Temple's bound for H₇⁶⁺ as a centred trigonal prism

Nucleus 1 (charge 1) is at (0,0,0); nuclei 2–4 (charge 1) are at height z = 2.4, 1.2 from the z axis, at azimuths 0°, 120° and 240°; nuclei 5–7 (charge 1) are at height z = −2.4, 1.2 from the z axis, at azimuths 0°, 120° and 240°. They are held fixed. An electron in ℝ³, at distances r₁, …, r₇ from them, has H = −½Δ − 1/r₁ − … − 1/r₇ in atomic units. We enclose its ground energy E from a trial function's mean ⟨H⟩ and variance σ².

Bounds are rounded outwards (lower ones down, upper ones up), and gaps come from the printed numbers. Each basis's ⟨H⟩ and Eckart's numerator are rounded up, and ρ and Eckart's denominator down.

The point group D₃h makes the sites within {2–7} equivalent. The distances, which the sums use unrounded, are
site | to 1 | to 2 | to 3 | to 4 | to 5 | to 6 | to 7 | others' charge/distance, summed | ⟨H⟩ in its 1s orbital
1 | 0 | 2.68 | 2.68 | 2.68 | 2.68 | 2.68 | 2.68 | 2.24 | −2.70
2 | 2.68 | 0 | 2.08 | 2.08 | 4.8 | 5.23 | 5.23 | 1.93 | −2.37

The ground state has no node, so the group leaves it unchanged, and all trial functions below are invariant too. If ρ is at most the next level of that symmetry, then ⟨(H−E)(H−ρ)⟩ ≥ 0, so E ≥ ⟨H⟩ − σ²/(ρ − ⟨H⟩) once ⟨H⟩ < ρ. Birman–Schwinger with N Sturmian shells on each of the 7 sites and a bounded tail certifies these floors under the first three such levels:
N | lowest | second | third | time
2 | −4.58 | −4.50 | −3.40 | 20 ms
4 | −3.10 | −2.70 | −1.91 | 10 ms
6 | −2.89 | −2.45 | −1.65 | 30 ms
8 | −2.87 | −2.39 | −1.62 | 50 ms
12 | −2.86 | −2.38 | −1.62 | 0.3 s
18 | −2.850 | −2.366 | −1.610 | 3.6 s
So take ρ = −2.37.

As a first trial function u, add up
e^(−0.1r₁²) + 10e^(−0.5r₁²) + 5e^(−3r₁²);
3e^(−0.5rᵢ²) + 2e^(−3rᵢ²) for i = 2–7.
With T = −½Δ and V = T − H, normalized u has ⟨T⟩ = 0.457, ⟨V⟩ = 3.264, ‖Tu‖² = 0.757, 2⟨Tu,Vu⟩ = 4.207 and ⟨V²⟩ = 11.656. So ⟨H⟩ is in [−2.808, −2.807] and σ² = ‖Hu‖² − ⟨H⟩² ≈ 0.757 − 4.207 + 11.656 − 7.880, from unrounded integrals, is at most 0.327, which gives E ≥ −2.808 − 0.327/0.437 ≥ −3.56.

Now give each site Gaussians with exponents 0.025×2.5ʲ, j = 0–31 for s, 1–10 for p, 1–6 for d and 2–4 for f, and keep their combinations of that symmetry; the interval integrals take 7.7 s. Temple uses the Ritz vector, and Lehmann's bound is Temple's maximized over the basis, which grows in j or in angular momentum, whichever gives the smaller σ². The split is the percentage of σ² within 0.12 of a site, from 0.12 to 1.2, and beyond 1.2 (uncertified).
basis | size | ⟨H⟩ | σ² ≤ | split | Temple | Lehmann | its gap/(−E)
s, j≤3 | 8 | −2.775 | 0.420 | 36/52/12 | −3.82 | −3.72 | 33%
s, j≤6 | 14 | −2.822 | 0.285 | 71/21/8 | −3.46 | −3.36 | 19%
s, j≤10 | 22 | −2.824 | 0.104 | 45/32/23 | −3.06 | −3.02 | 6.9%
sp, j≤10 | 42 | −2.845 | 0.0535 | 81/10/9 | −2.96 | −2.96 | 4.0%
sp, j≤15 | 52 | −2.8457 | 0.0145 | 33/36/31 | −2.877 | −2.873 | 0.96%
spd, j≤15 | 76 | −2.84842 | 0.00495 | 93/4/3 | −2.8588 | −2.8583 | 0.35%
spd, j≤20 | 86 | −2.84842 | 0.000818 | 59/25/16 | −2.8502 | −2.8499 | 0.052%
spd, j≤25 | 96 | −2.848426 | 0.000418 | 20/49/31 | −2.84930 | −2.84902 | 0.021%
spdf, j≤25 | 111 | −2.848458 | 8.67×10⁻⁵ | 62/21/17 | −2.84864 | −2.84861 | 0.0053%
spdf, j≤31 | 123 | −2.8484580 | 4.26×10⁻⁵ | 22/43/35 | −2.848548 | −2.848518 | 0.0021%
In the last row Temple's bound is 4.26×10⁻⁵/0.478 ≈ 8.9×10⁻⁵ under ⟨H⟩, and beats the Sturmian floor −2.850.

Raising the top exponent from 23283 to 2.3×10⁶ divides σ² by 6.1 and lifts Temple's bound by 0.0086, while the unrounded ⟨H⟩ moves by 8×10⁻⁹. A missing cusp costs variance in proportion to (charge × ψ)² at the site. The best ψ has |ψ| = 0.43 at {1} and |ψ| = 0.18 at {2–7}, which, counting every site, predicts shares of 49% and 51%; within 0.12 of the sites, the row spd, j≤15 has 48% and 52%.

Leaving out some of the 123 functions moves the two unrounded bounds as follows:
left out | ⟨H⟩ rises by | Lehmann falls by
j>10 | 6.8×10⁻⁶ | 0.086
exponents up to 0.0625 | 4.0×10⁻⁷ | 3.6×10⁻⁶
p | 0.0011 | 0.0082
d | 0.0017 | 0.011
f | 3.2×10⁻⁵ | 0.00041
those on {1} | 0.028 | 0.0068
those on {2–7} | 0.045 | 0.033

The second level's floor from N = 2, −4.50, is under E itself and can't serve as ρ. With ρ = −2.7 from N = 4, Temple's last gap would be 0.00029 in place of 8.9×10⁻⁵. Ignoring symmetry, ρ couldn't exceed the first excited level, about −2.687 (uncertified), which would widen the gap at least 2.9-fold. Lehmann's method with two levels under ρ = −1.61 gives E ≥ −2.848480. Its floor for the second level of this symmetry, with the second Ritz value, puts that level in [−2.363476, −2.363425], which is [0.484982, 0.485055] above E. By Eckart's inequality, at most (⟨H⟩ − E)/(ρ − E) ≤ 2.2×10⁻⁵/0.478 ≤ 4.7×10⁻⁵ of the last Ritz vector's squared norm lies outside the true state. Altogether −2.84848 ≤ E ≤ −2.848458.